Extinction rate of a population with splitting, drift and death by crowding

Each site of an infinite chain is empty (0) or holds a particle (1). Strings of adjacent sites change as follows:
1 → 0 at rate 1
010 → 101 at rate 0.5
01 → 10 at rate 0.75
111 → 101 at rate 0.5
Bound the gap α above the empty state: the supremum of the rates at which the mean particle number decays exponentially from every finite start.

Bounds are rounded outwards (lower ones down, upper ones up). Percentages come from the printed bounds.

Let [w] count the occurrences of a pattern w, with * for any site, and let a prime denote the expected rate of change. Empty sites can be eliminated, as in [10] = [1] − [11]. Then
[1]′ = −0.5[1] − [11]
[11]′ = −2.75[11] + 1.75[1*1] − 2[111] − 0.5[1*11] − 0.5[11*1] + [1111]
[1*1]′ = 0.5[1] − 0.25[11] − 4.5[1*1] + 1.5[111] + 1.75[1**1] − 0.75[1*11] + 0.75[11*1] − 2[1111] − 0.5[1**11] + 0.5[1*111] − 0.5[11**1] + 0.5[111*1]
[111]′ = −4.25[111] + 0.5[1*11] + 1.25[11*1] − 2[1111] − [11*11] + [11111]

Lower bounds. These equations need not close. It is enough to find a combination F, at least a multiple of the particle number, with F′ ≤ −γF in every finite configuration; then α ≥ γ.
- F = [1] has F′ = −0.5[1] − [11]. On the configurations 1, 11, 101, 111, 1001, 1011, 1101, 1111, −F′/F is 0.50, 1.00, 0.50, 1.17, 0.50, 0.83, 0.83, 1.25. In general −F′ − 0.5F = [11] ≥ 0, so α ≥ 0.5.
- F = 12[1] − 5[11] − 2[1*1] + 2[111] = 7[1] + 3[01] + 2[001] has F′ = −7[1] + 2.25[11] + 0.25[1*1] − 1.5[111] − 3.5[1**1] + 5[1*11] + 3.5[11*1] − 5[1111] + [1**11] − [1*111] + [11**1] − 2[11*11] − [111*1] + 2[11111]. On the configurations 1, 11, 101, 111, 1001, 1011, 1101, 1111, −F′/F is 0.58, 0.62, 0.63, 0.68, 0.73, 0.59, 0.64, 0.72. In general −F′ − 0.58F = 0.04[1] + 0.06[11] + 1.84[111] + 2.09[1001] + 0.91[1010] + 0.59[00011] + [01001] + 0.41[10010] ≥ 0, so α ≥ 0.58.

Upper bounds. Ending the process once its particles span more than 3 sites only speeds the decay. The shapes 1, 11, 101, 111 then have the generator G = [[−1.5,0,0.5,0], [2,−2.75,0.75,0], [2,0.75,−4.5,0], [0,2,1.5,−4.25]]. The vector f = (23, 36, 21, 32) has −Gf = (24, 37.25, 21.5, 32.5) ≤ 1.05f, so α ≤ 1.05. Widths 2, 4, 6, 9, 12 with f optimized give 1.50, 0.827, 0.678, 0.626, 0.6168 (the last in 3 s).

An F with F′ ≥ −γF likewise gives α ≤ γ. Linear programs over the patterns up to each length, verified in integers, give:
length | α ≥ | α ≤ | seconds
1 | 0.500 | 1.50 | 0.2
2 | 0.500 | 0.962 | 0.2
3 | 0.590 | 0.758 | 0.2
4 | 0.6081 | 0.684 | 0.2
5 | 0.6132 | 0.651 | 0.3
6 | 0.6143 | 0.634 | 0.6
8 | 0.6146 | 0.6205 | 12

So 0.6146 ≤ α ≤ 0.6168, a width of 0.36% of the upper bound. Counts of single sites reach 81% of the upper bound.